The three lowest ³P° levels of He, with the repulsion screened at κ = 1

Two electrons move in continuous space around a fixed nucleus of charge 2. In atomic units,
H = p₁²/2 + p₂²/2 − 2/r₁ − 2/r₂ + exp(−r₁₂)/r₁₂.
The ³P° sector has L = 1, odd parity and antisymmetry in the positions of 1 and 2. Its continuum starts at E∞ = −2, the 1s energy of He⁺. Enclose its lowest levels E₁ ≤ E₂ ≤ E₃, relative to the binding energies Bₖ = E∞ − Eₖ, taking the bound on E₄ from a homotopy.

Bounds and the final ranges are rounded outwards (lower ends down, upper ends up), but Ritz values along the path to the nearest. Gaps, shortfalls and margins come from the printed numbers, unless stated otherwise.

The start. Dropping exp(−r₁₂)/r₁₂ leaves the hydrogenic H(0), whose lowest ³P° levels are at least −2.5000 (1s2p), −2.2223 (1s3p), −2.1250 (1s4p), −2.0800 (1s5p), −2.0556 (1s6p), −2.0409 (1s7p), −2.0313 (1s8p), −2.0247 (1s9p) and −2.0200 (1s10p).

The homotopy. H(t) = H(0) + t × exp(−r₁₂)/r₁₂ increases with t, so a lower bound on a level holds for all later t. Each step picks a t at which level j is still under the known bound ρ on level j + 1, and bounds level j by Temple's inequality, Eⱼ ≥ ⟨H⟩ − σ²/(ρ − ⟨H⟩), for a function of 161 terms with variance σ². It starts from H(0)'s level 6, and rounds each bound down:
t | known | ⟨H(t)⟩ | σ² | new
1 | E₆ ≥ −2.0409 | −2.05366 | 1.21e-6 | E₅ ≥ −2.0538
1 | E₅ ≥ −2.0538 | −2.07434 | 5.04e-5 | E₄ ≥ −2.0768
So the index falls from 6 to 4, and that level's Ritz value at t = 1 is −2.0767.

The lowest Ritz values along the path, in the homotopy's space of 161 terms:
t | E₁ | E₂ | E₃ | E₄ | E₅
0 | −2.5000 | −2.2222 | −2.1250 | −2.0800 | −2.0556
0.25 | −2.4823 | −2.2180 | −2.1233 | −2.0792 | −2.0551
0.5 | −2.4661 | −2.2140 | −2.1217 | −2.0783 | −2.0546
0.75 | −2.4511 | −2.2101 | −2.1201 | −2.0775 | −2.0541
1 | −2.4374 | −2.2064 | −2.1186 | −2.0767 | −2.0537

Temple and Lehmann. Take the bound on E₄ as ρ = −2.0768. No level lies between E₃ and ρ, so (H − E₃)(H + 2.0768) ≥ 0. Any ψ with ⟨H⟩ < −2.0768 and variance σ² then gives E₃ ≥ ⟨H⟩ − σ²/(−2.0768 − ⟨H⟩). Temple's bound uses the third Rayleigh–Ritz function, and Lehmann's the function that maximizes the right-hand side, among
ψ = [w₂P(Ω) + w₁P(Ω − 2)] exp(−2r₁ − 0.42r₂) + w₂P(Ω − 2) exp(−3r₁ − 3r₂) − (1 ↔ 2),
where wⱼ = xⱼ + iyⱼ, and each P(n) is any polynomial of degree n in r₁, r₂, r₁₂ (absent for n < 0). The table gives the Ritz upper bound, that function's variance, the two lower bounds, and the gap from Lehmann to Ritz.
Ω | terms | Ritz | σ² | Temple | Lehmann | gap/B₃ | seconds
1 | 4 | −0.27 | 1.56 | – | – | – | 0.04
2 | 12 | −2.115 | 6.95e-4 | −2.134 | −2.130 | 0.13 | 0.1
3 | 28 | −2.1184 | 7.42e-4 | −2.137 | −2.1228 | 0.037 | 0.3
4 | 55 | −2.11853 | 3.70e-4 | −2.1274 | −2.11875 | 0.0019 | 0.6
5 | 96 | −2.118555 | 8.17e-5 | −2.1206 | −2.118646 | 7.7e-4 | 1
6 | 154 | −2.118559 | 1.21e-5 | −2.11885 | −2.118606 | 4.0e-4 | 3
Up to Ω = 1 the Ritz value exceeds −2.0768, so no lower bound is given. Interval arithmetic certifies −2.118606 ≤ E₃ ≤ −2.118559, and the upper bound gives the scale B₃ ≈ 0.1186.

A certificate of 10 terms:
ψ = (1 − 0.35r₂ + 0.016r₁₂ − 0.0021r₁₂² + 0.0032r₂³ + 0.00013r₂r₁₂²) w₂ exp(−2r₁ − 0.42r₂) + (−0.02 + 0.0035r₂) w₁ exp(−2r₁ − 0.42r₂) + (−0.36r₂ + 0.48r₁₂) w₂ exp(−3r₁ − 3r₂) − (1 ↔ 2)
has ⟨H⟩ ≈ −2.11127 and σ² ≈ 4.07e-4. Subtracting 4.07e-4/0.03447 gives E₃ ≥ −2.1231, which is 0.038 B₃ short of the upper bound. Refitting without each term in turn, with unrounded coefficients, multiplies the shortfall by 8.4, 10, 1.1, 1.1, 18, 1.1, 1.1, 1.0, 1.1, 1.3.

Where the slack in E₃ is. By quadrature, each range of the larger distance holds these shares of the Ritz function's probability and variance:
max(r₁, r₂) | probability at Ω = 5 | σ² at Ω = 2 | σ² at Ω = 5
below 0.2 | < 0.1% | 0.1% | 9.4%
0.2 to 2 | 3.4% | 70.4% | 74.4%
2 to 10 | 19.2% | 22.0% | 12.8%
10 to 30 | 77.4% | 7.5% | 3.3%
above 30 | < 0.1% | < 0.1% | 0.1%

Level 2. The lower bound on E₃, rounded down, now serves as ρ = −2.1187, with
ψ = [w₂P(Ω) + w₁P(Ω − 2)] exp(−2r₁ − 0.95r₂) + w₂P(Ω − 2) exp(−3r₁ − 3r₂) − (1 ↔ 2).
Ω | terms | Ritz | σ² | Temple | Lehmann | gap/B₂ | seconds
1 | 4 | −2.05 | 0.146 | – | – | – | 0.03
2 | 12 | −2.192 | 0.0269 | −2.56 | −2.269 | 0.37 | 0.1
3 | 28 | −2.2048 | 0.00479 | −2.261 | −2.2092 | 0.021 | 0.2
4 | 55 | −2.20626 | 6.20e-4 | −2.2134 | −2.20674 | 0.0023 | 0.4
5 | 96 | −2.206381 | 4.986e-5 | −2.20695 | −2.206422 | 2.0e-4 | 1
6 | 154 | −2.2063883 | 3.33e-6 | −2.206427 | −2.2063926 | 2.1e-5 | 3
Up to Ω = 1 the Ritz value exceeds −2.1187, so no lower bound is given. At Ω = 2, by the unrounded values, Lehmann gives up about 0.0054 in ⟨H⟩ to cut σ² from 0.0269 to 0.00553. So −2.2063926 ≤ E₂ ≤ −2.2063883, and the upper bound gives the scale B₂ ≈ 0.2064.

A certificate of 9 terms:
ψ = (1 + 0.16r₁₂ + 0.029r₂² − 0.017r₁r₂ + 0.019r₁r₁₂ − 0.04r₁₂² − 0.043r₂³ − 0.00064r₁r₂r₁₂ + 0.0029r₁₂³) w₂ exp(−2r₁ − 0.95r₂) − (1 ↔ 2)
has ⟨H⟩ ≈ −2.20095 and σ² ≈ 0.00103. Subtracting 0.00103/0.08225 gives E₂ ≥ −2.2135, which is 0.034 B₂ short of the upper bound. Refitted without each term in turn, the shortfall grows by factors of 17, 3.5, 1.2, 1.1, 1.2, 2.2, 29, 1.0, 1.5.

What mattered for E₂. With the space at Ω = 5 restricted in one way at a time, the unrounded bounds lie this far from the unrounded Ritz value at Ω = 6, in units of B₂:
restriction | terms | Ritz above | Lehmann below
full space | 96 | 3.5e-5 | 1.6e-4
without exp(−3r₁ − 3r₂) | 76 | 1.1e-4 | 5.7e-4
no r₁₂ in P | 41 | 7.9e-4 | 0.046
even powers of r₁₂ in P | 60 | 2.1e-4 | 0.028
P linear in r₁₂ | 68 | 6.6e-5 | 0.0057
P quadratic in r₁₂ | 84 | 3.7e-5 | 5.6e-4
only the factor w₂ | 76 | 4.3e-5 | 1.9e-4

Level 1. The lower bound on E₂, rounded down, now serves as ρ = −2.207, with
ψ = [w₂P(Ω) + w₁P(Ω − 2)] exp(−2r₁ − 1.4r₂) + w₂P(Ω − 2) exp(−3r₁ − 3r₂) − (1 ↔ 2).
Ω | terms | Ritz | σ² | Temple | Lehmann | gap/B₁ | seconds
0 | 1 | −2.287 | 0.205 | −4.9 | −4.9 | 6.0 | 0.02
1 | 4 | −2.419 | 0.0336 | −2.58 | −2.486 | 0.15 | 0.03
2 | 12 | −2.4360 | 0.00658 | −2.465 | −2.4396 | 0.0082 | 0.1
3 | 28 | −2.43729 | 6.65e-4 | −2.4402 | −2.43762 | 7.5e-4 | 0.2
4 | 55 | −2.437364 | 3.42e-5 | −2.43752 | −2.437405 | 9.4e-5 | 0.5
5 | 96 | −2.4373672 | 3.24e-6 | −2.437382 | −2.4373736 | 1.5e-5 | 1
6 | 154 | −2.43736738 | 2.76e-7 | −2.4373686 | −2.43736820 | 1.9e-6 | 3
At Ω = 2, by the unrounded values, Lehmann gives up about 0.0022 in ⟨H⟩ to cut σ² from 0.00658 to 0.00131. So −2.43736820 ≤ E₁ ≤ −2.43736738, and the upper bound gives the scale B₁ ≈ 0.4374.

A certificate of 8 terms:
ψ = (1 + 0.66r₂ + 0.28r₁₂ − 0.073r₁r₂ + 0.082r₁r₁₂ − 0.042r₁₂² + 0.099r₂³) w₂ exp(−2r₁ − 1.4r₂) + (0.053r₁₂) w₁ exp(−2r₁ − 1.4r₂) − (1 ↔ 2)
has ⟨H⟩ ≈ −2.43707 and σ² ≈ 6.47e-4. Subtracting 6.47e-4/0.23007 gives E₁ ≥ −2.4399, which is 0.0058 B₁ short of the upper bound. Refitted without each term in turn, the shortfall grows by factors of 30, 18, 5.3, 1.5, 1.5, 2.4, 18, 1.2.

Uncertified moments of three trial functions for E₁, where a cusp is the mean logarithmic slope of ψ at contact:
function | Ritz, Ω = 2 | Lehmann, Ω = 2 | Ritz, Ω = 6
⟨r₁⟩ = ⟨r₂⟩ | 1.764 | 1.684 | 1.807
⟨r₁₂⟩ | 2.947 | 2.801 | 3.031
⟨1/r₁₂⟩ | 0.4047 | 0.4241 | 0.3982
cusp in r₁ (Kato's value: −2) | −2.009 | −2.000 | −2.000

What the starting level buys:
start at t = 0 | steps in t | E₄ ≥ | margin over E₃'s upper bound, in B₃
E₄ ≥ −2.08 | none | −2.08 | 0.33
E₅ ≥ −2.0556 | 1 | −2.0769 | 0.35
E₆ ≥ −2.0409 | 1, 1 | −2.0768 | 0.35
E₇ ≥ −2.0313 | 1, 1, 1 | −2.0768 | 0.35
E₈ ≥ −2.0247 | 1, 1, 1, 1 | −2.0768 | 0.35
E₉ ≥ −2.02 | 1, 1, 1, 1, 1 | −2.0768 | 0.35

What follows. One unit of energy is about 27.211 eV, and the approximate values come from the lower ends. The last 2 columns show how far each lower bound falls short of the best upper one, divided by that level's scale.
k | Bₖ | ≈ Bₖ in eV | H(0) | Lehmann
1 | 0.43736738 to 0.43736820 | 11.9 | 0.14 | 1.9e-6
2 | 0.2063883 to 0.2063926 | 5.62 | 0.077 | 2.1e-5
3 | 0.118559 to 0.118606 | 3.23 | 0.054 | 4.0e-4
The fourth ³P° level is bound by at most 0.077.